Overlapping pair projectors on a graph of six sites and eight bonds

Each site has d states, and Pᵢⱼ projects two sites on the pair state (i,j) = Σₖ|kk⟩/√d. Enclose the lowest eigenvalue E₀ of
  (a) H = −2P₁₂ − 2P₁₃ − 2P₁₄ − 3P₂₅ − 3P₃₄ − 2P₃₅ − 2P₄₅ − 2P₅₆, with d = 3
  (b) H = −3P₁₂ − P₁₃ − P₁₄ − 2P₂₅ − 3P₃₄ − 2P₃₅ − 2P₄₅ − P₅₆, with d = 3
  (c) H = −2P₁₂ − 3P₁₃ − 2P₁₄ − 4P₂₅ − 4P₃₄ − 2P₃₅ − 4P₄₅ − 2P₅₆, with d = 4

Bounds, including intermediate ones, are rounded outwards (lower ones down, upper ones up). Percentages come from the rounded numbers as printed.

(a) Giving each term its own lowest eigenvalue, E₀ ≥ −18. Two projectors that share a site obey PP′P = P/d², so their ranges overlap by 1/d. Divide each bond's coupling into weights w for its two ends. Around one site, Σ wP is then at most the top eigenvalue of the Gram matrix with diagonal w and other entries √(ww′)/d. That matrix is diagonal plus rank one, so a number λ, no less than any w, is at least that eigenvalue if Σ w/(dλ − (d − 1)w) ≤ 1. Split −H into the left sides of
  P₁₂ + P₁₃ + P₁₄ ≤ 5/3, as 1/3 + 1/3 + 1/3 = 1
  P₁₂ + P₂₅ ≤ 4/3, as 1/2 + 1/2 = 1
  P₁₃ + (3/2)P₃₄ + P₃₅ ≤ 2, as 1/4 + 1.5/3 + 1/4 = 1
  P₁₄ + (3/2)P₃₄ + P₄₅ ≤ 2, as 1/4 + 1.5/3 + 1/4 = 1
  2P₂₅ + P₃₅ + P₄₅ + 2P₅₆ ≤ 3.16, as 2/5.48 + 1/7.48 + 1/7.48 + 2/5.48 ≤ 0.9974
So E₀ ≥ −10.16.

For an upper bound, take 4a + 2b + c with a = (1,2)(3,4)(5,6), b = (1,6)(2,5)(3,4), c = (1,3)(2,5)(4,6). Two such products, drawn together, form loops, and overlap by d^(loops − pairs). Pᵢⱼ multiplies that by 1 if i and j are an odd number of steps apart on a loop, by 1/d if an even number, and by 1/d² if on different loops. So
  ⟨a|H|a⟩ = −(7 + 11/9) = −74/9
  ⟨a|b⟩ = 1/3, ⟨a|H|b⟩ = −(1/3)(10 + 8/9) = −98/27
  ⟨a|c⟩ = 1/9, ⟨a|H|c⟩ = −(1/9)(14 + 4/3) = −46/27
  ⟨b|H|b⟩ = −(6 + 12/9) = −22/3
  ⟨b|c⟩ = 1/3, ⟨b|H|c⟩ = −(1/3)(8 + 2/3 + 8/9) = −86/27
  ⟨c|H|c⟩ = −(5 + 13/9) = −58/9
and ⟨H⟩ = [16·(−74/9) + 16·(−98/27) + 8·(−46/27) + 4·(−22/3) + 4·(−86/27) − 58/9]/[16 + 16·(1/3) + 8·(1/9) + 4 + 4·(1/3) + 1] = −2266/257 ≤ −8.8171.

Hence −10.16 ≤ E₀ ≤ −8.8171, a gap of 20% of the trial energy's depth below the spectrum's mean (at −2). Numerically (uncertified) E₀ ≈ −9.4614, so the lower bound has 52% of the slack.

(b) Term by term, E₀ ≥ −15. Split −H into the left sides of
  P₁₂ + (1/2)P₁₃ + (1/2)P₁₄ ≤ 1.21, as 1/1.63 + 0.5/2.63 + 0.5/2.63 ≤ 0.9938
  2P₁₂ + (3/2)P₂₅ ≤ 2.38, as 2/3.14 + 1.5/4.14 ≤ 0.9993
  (1/2)P₁₃ + (3/2)P₃₄ + P₃₅ ≤ 1.84, as 0.5/4.52 + 1.5/2.52 + 1/3.52 ≤ 0.9900
  (1/2)P₁₄ + (3/2)P₃₄ + P₄₅ ≤ 1.84, as 0.5/4.52 + 1.5/2.52 + 1/3.52 ≤ 0.9900
  (1/2)P₂₅ + P₃₅ + P₄₅ + P₅₆ ≤ 1.8, as 0.5/4.4 + 1/3.4 + 1/3.4 + 1/3.4 ≤ 0.9960
So E₀ ≥ −9.07.

For an upper bound, take 3a + b + c with a = (1,2)(3,4)(5,6), b = (1,2)(3,5)(4,6), c = (1,2)(3,6)(4,5). So
  ⟨a|H|a⟩ = −(7 + 8/9) = −71/9
  ⟨a|b⟩ = 1/3, ⟨a|H|b⟩ = −(1/3)(9 + 2/3 + 4/9) = −91/27
  ⟨a|c⟩ = 1/3, ⟨a|H|c⟩ = −(1/3)(9 + 2/3 + 4/9) = −91/27
  ⟨b|H|b⟩ = −(5 + 10/9) = −55/9
  ⟨b|c⟩ = 1/3, ⟨b|H|c⟩ = −(1/3)(7 + 4/3 + 4/9) = −79/27
  ⟨c|H|c⟩ = −(5 + 10/9) = −55/9
and ⟨H⟩ = [9·(−71/9) + 6·(−91/27) + 6·(−91/27) − 55/9 + 2·(−79/27) − 55/9]/[9 + 6·(1/3) + 6·(1/3) + 1 + 2·(1/3) + 1] = −3497/423 ≤ −8.2671.

Hence −9.07 ≤ E₀ ≤ −8.2671, a gap of 12% of the trial energy's depth below the spectrum's mean (at −5/3). Numerically E₀ ≈ −8.5288, so the lower bound has 67% of the slack.

(c) Term by term, E₀ ≥ −23. Split −H into the left sides of
  P₁₂ + P₁₃ + (1/2)P₁₄ ≤ 1.33, as 1/2.32 + 1/2.32 + 0.5/3.82 ≤ 0.9930
  P₁₂ + P₂₅ ≤ 1.25, as 1/2 + 1/2 = 1
  2P₁₃ + 2P₃₄ + P₃₅ ≤ 2.66, as 2/4.64 + 2/4.64 + 1/7.64 ≤ 0.9930
  (3/2)P₁₄ + 2P₃₄ + (3/2)P₄₅ ≤ 2.56, as 1.5/5.74 + 2/4.24 + 1.5/5.74 ≤ 0.9944
  3P₂₅ + P₃₅ + (5/2)P₄₅ + 2P₅₆ ≤ 4, as 3/7 + 1/13 + 2.5/8.5 + 2/10 ≤ 0.9997
So E₀ ≥ −59/5 = −11.8.

For an upper bound, take 2a + 2b + c with a = (1,2)(3,4)(5,6), b = (1,6)(2,5)(3,4), c = (1,2)(3,6)(4,5). So
  ⟨a|H|a⟩ = −(8 + 15/16) = −143/16
  ⟨a|b⟩ = 1/4, ⟨a|H|b⟩ = −(1/4)(12 + 11/16) = −203/64
  ⟨a|c⟩ = 1/4, ⟨a|H|c⟩ = −(1/4)(12 + 2/4 + 9/16) = −209/64
  ⟨b|H|b⟩ = −(8 + 15/16) = −143/16
  ⟨b|c⟩ = 1/16, ⟨b|H|c⟩ = −(1/16)(18 + 5/4) = −77/64
  ⟨c|H|c⟩ = −(6 + 17/16) = −113/16
and ⟨H⟩ = [4·(−143/16) + 8·(−203/64) + 4·(−209/64) + 4·(−143/16) + 4·(−77/64) − 113/16]/[4 + 8·(1/4) + 4·(1/4) + 4 + 4·(1/16) + 1] = −1949/196 ≤ −9.9438.

Hence −11.8 ≤ E₀ ≤ −9.9438, a gap of 22% of the trial energy's depth below the spectrum's mean (at −23/16). Numerically E₀ ≈ −10.6727, so the lower bound has 61% of the slack.